Gap of the AKLT model on a decorated honeycomb lattice

Put a spin 3/2 on each vertex of degree 3 of the honeycomb lattice (the hubs), and 6 spins 1 along each edge. H sums, over neighbouring pairs, the projector on their highest total spin. Its unique ground state Ω has one spin-½ singlet on each bond. Bound the gap Δ on all large tori.

All bounds and ranges are rounded outwards (lower limits down, upper ones up). The percentage width comes from the printed bounds.

A star is a hub with ℓ sites on each leg. Its zero-energy states are labelled by a free spin ½ at the end of each leg. Their Gram matrix is the hub's symmetrizer, with each site multiplying its leg's σᶻ by −1/3 and σˣ, σʸ by −1/3. Normalized to mean 1, it has the eigenvalues
ℓ = 1: 8/9 (×4), 10/9 (×4)
ℓ = 2: 80/81 (×4), 82/81 (×4)

Neighbouring stars share 2ℓ − 6 sites. Let δ be the cosine of the least nonzero angle between their zero-energy spaces, which such Gram matrices determine. The projectors P on the stars' excited states obey {P,P′} ≥ −δ(P + P′), and other pairs commute. So ΣP has a gap of at least 1 − 3δ:
ℓ | shared sites b | (1/3)ᵇ, for comparison | δ ≤ | 1 − 3δ ≥ | seconds, including any work on the star's gap below
4 | 2 | 0.111 | 0.112 | 0.664 | 0.2
5 | 4 | 0.0123 | 0.0124 | 0.962 | 0.1
6 | 6 | 0.00137 | 0.00138 | 0.995 | 0.1

The star with ℓ = 1 can be diagonalized. Its lowest sectors:
Sᶻ | states | zero modes | next level ≥
1/2 | 22 | 3 | 0.2834
3/2 | 17 | 1 | 0.2834
5/2 | 10 | 0 | 0.2834
7/2 | 4 | 0 | 1.1999
Longer legs are glued on one at a time, each sharing one site with the star. Parts with gaps e and e′, whose zero-energy spaces meet at cosine d, have a joint gap of at least [e + e′ − √((e − e′)² + 4ee′d²)]/2. A star's terms add up to at least eP, and no bond lies in more than two stars, so H ≥ (e/2)ΣP.
For ℓ = 4, a leg has e′ ≥ 0.4489. The steps have d ≤ 0.433, 0.386, 0.344 and leave e ≥ 0.19, 0.147, 0.123. So Δ ≥ 0.123 × 0.664/2 ≥ 0.0408.
For ℓ = 5, a leg has e′ ≥ 0.4132. The steps have d ≤ 0.431, 0.385, 0.34 and leave e ≥ 0.187, 0.144, 0.12. So Δ ≥ 0.12 × 0.962/2 ≥ 0.0577.
For ℓ = 6, a leg has e′ ≥ 0.3984. The steps have d ≤ 0.431, 0.379, 0.335 and leave e ≥ 0.185, 0.143, 0.12. So Δ ≥ 0.12 × 0.995/2 ≥ 0.0597.

Upper bound. Act on Ω with Σ(−1)ⁱuᵢOᵢ over the spins 1 of one edge, which by symmetry gives a state orthogonal to it. On that edge and its two hubs, Ω is an unknown mixture within 9 zero-energy states, so the trial energy lies between the extreme eigenvalues of a problem of that size. Where O = Sᶻ and S⁺ share a u, only the better is listed:
O | u | trial energy
S⁺ | 1, 1, 1, 1, 1, 1 | 0.386 to 0.421
S⁺ | 5, 3, 5, 5, 3, 5 | 0.384 to 0.418

So the model is gapped, with 0.0597 ≤ Δ ≤ 0.418, a width of 86% of the upper bound.